A one-dimensional cluster A₃BC with contact forces

The real line holds three bosons A of mass 2, one particle B of mass 5 and one particle C of mass 1. H = Σpᵢ²/2mᵢ + Σgᵢⱼδ(xᵢ − xⱼ) over ten pairs (ħ = 1), where g(AA) = 1, g(AB) = −1, g(AC) = −3 and g(BC) = 0. Is A₃BC stable, and where is the bottom E of its spectrum?

Decimal bounds, including those on the margin of stability, are rounded outwards (lower ones down, upper ones up). Percentages come from the printed bounds.

A pair of reduced mass μ has the cusp exp(−κ|x|), with κ = −μg: κ(AA) = −1 × 1 = −1, κ(AB) = 1 × 10/7 = 10/7, κ(AC) = 3 × 2/3 = 2 and κ(BC) = 0 × 5/6 = 0. So AB is bound at −½ × 10/7 × 1 = −5/7 and AC is bound at −½ × 2 × 3 = −3.

Hall–Post: the internal kinetic energy is the sum of the pairs' relative ones with weights (mᵢ + mⱼ)/12, and each weight divides that pair's energy. Dropping the AA repulsion leaves E ≥ −3 × (5/7)/(7/12) − 3 × 3/(1/4) = −1944/49 ≥ −39.6735.

Barta: E is at least the least Hψ/ψ of any positive ψ. The product ψ of the ten cusps cancels every δ, and decays in each gap at the rate a = Σκ of the pairs spanning it. With vᵢ = −∂ᵢ ln ψ/mᵢ, the ten orderings up to reflection have
ordering | a | v | Hψ/ψ = −Σ½mv² | probability
AAABC | 10/7, 34/7, 72/7, 6 | −5/7, −12/7, −19/7, 6/7, 6 | −1502/49 | 0.0136
AAACB | 10/7, 34/7, 72/7, 30/7 | −5/7, −12/7, −19/7, 6, 6/7 | −1502/49 | 0.0190
AABAC | 10/7, 34/7, 24/7, 6 | −5/7, −12/7, 2/7, −9/7, 6 | −1142/49 | 0.0408
AABCA | 10/7, 34/7, 24/7, 10/7 | −5/7, −12/7, 2/7, 2, 5/7 | −302/49 | 0.1714
AACAB | 10/7, 34/7, 20/7, 30/7 | −5/7, −12/7, 2, −5/7, 6/7 | −382/49 | 0.0686
AACBA | 10/7, 34/7, 20/7, 10/7 | −5/7, −12/7, 2, 2/7, 5/7 | −302/49 | 0.2057
ABAAC | 10/7, 20/7, 24/7, 6 | −5/7, −2/7, −2/7, −9/7, 6 | −1002/49 | 0.0694
ABACA | 10/7, 20/7, 24/7, 10/7 | −5/7, −2/7, −2/7, 2, 5/7 | −162/49 | 0.2913
ACAAB | 10/7, 24/7, 20/7, 30/7 | −5/7, −2, 2/7, −5/7, 6/7 | −242/49 | 0.0971
BAAAC | 30/7, 20/7, 24/7, 6 | −6/7, 5/7, −2/7, −9/7, 6 | −1082/49 | 0.0231
The least value, in AAABC and AAACB, proves E ≥ −1502/49 ≥ −30.6531. The probabilities go as 1/Πa, and averaging with their unrounded values gives E ≤ −52634/6433 ≤ −8.1818.

The v need not be a gradient. Squaring ∂ᵢ + mᵢvᵢ proves E ≥ −max Σ½mv² whenever the separation speeds of two neighbours, before and after their exchange, add up to at least −2g: −2 for AA, 2 for AB, 6 for AC and 0 for BC. The optimum rounds to this, with v reversed and negated in mirror images.
ordering | v | Σ½mv²
AAABC | 0, −1, −2, 0.48, 3.54 | 11.8418
AAACB | 0, −1, −2, 3.54, 0.48 | 11.8418
AABAC | −0.45, −1.45, 0.06, −0.42, 4.33 | 11.86485
AABCA | −1.06, −2.06, 0.05, 1.16, 2.41 | 11.85435
AACAB | −1.42, −2.42, 0.38, 0.84, 1.13 | 11.84285
AACBA | −1.24, −2.24, 1.41, 0.3, 2.01 | 11.81435
ABAAC | −1.03, −0.26, 0.23, −0.77, 4.46 | 11.8215
ABACA | −1.72, −0.46, −0.57, 1.78, 2.55 | 11.899
ACAAB | −2.53, −2.04, 1.16, 0.16, 0.9 | 11.8779
BAAAC | −0.51, 0.72, −0.28, −1.28, 4.23 | 11.8319
In ABAAC, for instance, AB has 0.77 + 1.23 = 2 with BAAAC, BA has 0.49 + 1.51 = 2 with AABAC, AA has 2 × (−1) = −2 and AC has 5.23 + 0.77 = 6 with ABACA. Hence E ≥ −11.899.

For an upper bound, let the rate in a gap depend freely on the two groups that it separates: a = 2.9 for A–A₂BC, 4.6 for B–A₃C, 4.9 for C–A₃B, 6 for A₂–ABC, 4.4 for AB–A₂C, 4.6 for AC–A₂B and 9.1 for BC–A₃.
ordering | probability, rounded to sum to 1 | v | Σ½mv² | contacts Σga
AAABC | 0.0401 | −1.45, −1.55, −1.55, 0.84, 4.9 | 20.68 | 2.9 + 6 − 9.1 = −0.2
AAACB | 0.0428 | −1.45, −1.55, −1.55, 4.5, 0.92 | 19.15 | 2.9 + 6 − 27.3 = −18.4
AABAC | 0.0794 | −1.45, −1.55, 0.28, −0.15, 4.9 | 16.73 | 2.9 − 6 − 4.6 − 14.7 = −22.4
AABCA | 0.1342 | −1.45, −1.55, 0.28, 1.7, 1.45 | 8.249 | 2.9 − 6 − 8.7 = −11.8
AACAB | 0.0884 | −1.45, −1.55, 1.6, −0.1, 0.92 | 7.911 | 2.9 − 18 − 13.2 − 4.6 = −32.9
AACBA | 0.1403 | −1.45, −1.55, 1.6, 0.3, 1.45 | 8.113 | 2.9 − 18 − 2.9 = −18
ABAAC | 0.1083 | −1.45, −0.3, −0.1, −0.15, 4.9 | 14.37 | −2.9 − 4.4 + 4.6 − 14.7 = −17.4
ABACA | 0.1829 | −1.45, −0.3, −0.1, 1.7, 1.45 | 5.885 | −2.9 − 4.4 − 13.8 − 8.7 = −29.8
ACAAB | 0.1153 | −1.45, −1.7, 0.1, −0.1, 0.92 | 5.684 | −8.7 − 13.8 + 4.4 − 4.6 = −22.7
BAAAC | 0.0683 | −0.92, 0.1, −0.1, −0.15, 4.9 | 14.16 | −4.6 + 4.4 + 4.6 − 14.7 = −10.3
The unrounded entries give E ≤ −10.0725, and sums of 3, 8 and 24 such functions, with identical particles told apart and then symmetrized, give −10.3894, −10.4832 and −10.5438 (4.1 s).

Against E ≤ −10.5438, relative gaps are 276% for Hall–Post, 191% for Barta and 12% for the unrounded v, whose bound is −11.8487 (30 ms). Dropping the AA repulsion lowers that to −15.467. Uncertified, the optimum's multipliers (and the trial state) give probability 0.112 (0.163) to ABACA, 0.111 (0.127) to AACBA and 0.103 (0.124) to AABCA, the trial state's three likeliest orderings, while ⟨δ⟩ is 0.74 (1.12) for AA, 1.71 (1.89) for AB, 2.31 (2.08) for AC and 1.70 (1.67) for BC.

The same bound on the fragments gives thresholds of at least −8.9844 for B + A₃C, at least −8.0612 for A + A₂BC, at least −6.8393 for AB + A₂C, at least −4.1195 for AC + A₂B, at least −3.8783 for A₂ + ABC, at least −1.3557 for C + A₃B and 0 for BC + A₃. So A₃BC is stable, by at least 1.5594, or about 15% of |E|.